Ground state of 6 logarithmic charges on the half-line x > −3 beside 2 fixed charges

6 classical unit charges move on the half-line x > −3, with the pair energy −ln|x − x′|. Each also has the energy U(x) = x − 2 ln|x + 3| − 5 ln|x|, from a uniform field, a charge 2 fixed at −3 and a charge 5 fixed at 0. Find the lowest energy E₀, and how many charges lie on each side of 0.

Bounds, including the cost of any other n, are rounded outwards (lower ones down, upper ones up). Gaps come from the printed bounds.

With the order fixed, and the number n of charges left of 0, every term is convex, so the energy lies above its tangent plane and a stationary point is that sector's minimum. Following Stieltjes, let y = Π(x − x_i). The force on x_i from the other mobile charges is y″/(2y′), and must equal U′ = 1 − 2/(x + 3) − 5/x. So (x² + 3x)y″ + (−2x² + 8x + 30)y′ vanishes at all 6 zeros of y, and is a multiple of y. The leading power fixes the factor as −12x + λ, with λ still free.

Moving −12xy to the left leaves a tridiagonal eigenvalue problem for λ:
1 ↦ 12x
x ↦ 10x² + 8x + 30
x² ↦ 8x³ + 18x² + 66x
x³ ↦ 6x⁴ + 30x³ + 108x²
x⁴ ↦ 4x⁵ + 44x⁴ + 156x³
x⁵ ↦ 2x⁶ + 60x⁵ + 210x⁴
x⁶ ↦ 78x⁶ + 270x⁵
The leading minors of λ minus this matrix, by the three-term recursion, are
λ
λ² − 8λ − 360
λ³ − 26λ² − 876λ + 6480
λ⁴ − 56λ³ − 960λ² + 39672λ + 116640
λ⁵ − 100λ⁴ + 568λ³ + 106248λ² − 808992λ − 11197440
λ⁶ − 160λ⁵ + 5728λ⁴ + 119208λ³ − 6377472λ² + 4017600λ + 573868800
λ⁷ − 238λ⁶ + 17668λ⁵ − 273576λ⁴ − 15982416λ³ + 444086496λ² + 697351680λ − 38715148800

The last has 7 real roots. Each gives a y with a different n, as isolating its zeros in interval arithmetic shows, so every sector is covered. Σx and E use the unrounded zeros.
λ | Σx | zeros | n | E, at least
−28.815 | 53.407 | 2.818, 4.655, 6.809, 9.411, 12.661, 17.053 | 0 | −61.3202
−9.035 | 43.517 | −2.437, 3.614, 5.862, 8.507, 11.781, 16.19 | 1 | −65.048948
11.034 | 33.483 | −2.604, −2.038, 4.669, 7.445, 10.782, 15.23 | 2 | −64.6873
31.838 | 23.081 | −2.693, −2.277, −1.692, 6.061, 9.574, 14.108 | 3 | −60.3898
53.769 | 12.115 | −2.75, −2.419, −1.972, −1.403, 7.946, 12.713 | 4 | −52.1295
77.12 | 0.44 | −2.791, −2.516, −2.15, −1.701, −1.17, 10.768 | 5 | −39.7483
102.088 | −12.044 | −2.822, −2.589, −2.279, −1.902, −1.468, −0.984 | 6 | −22.9469
Each sector attains its E, so −65.048948 ≤ E₀ ≤ −65.048947, with n = 1. Any other n costs at least 0.36 more. For n = 1, y ≈ x⁶ − 43.52x⁵ + 683.6x⁴ − 4519x³ + 8720x² + 25230x − 83776.

Cluster bounds, for comparison. Averaging over all subsets of m charges, E is 30/(m(m − 1)) times the mean energy of a subset in the weaker field tU, with t = (m − 1)/5. The same equation gives a subset's minimum. The last column is the gap per pair, relative to the unit coupling.
m | t | best positions | minimum | factor | lower bound | gap
2 | 1/5 | −2.42, 10.633 | −5.00125 | 15 | −75.019 | 66%
3 | 2/5 | −2.43, 6.044, 13.323 | −14.20317 | 5 | −71.016 | 40%
4 | 3/5 | −2.434, 4.668, 8.83, 14.705 | −27.32961 | 5/2 | −68.325 | 22%
5 | 4/5 | −2.436, 4.006, 6.92, 10.569, 15.578 | −44.29230 | 3/2 | −66.439 | 9.3%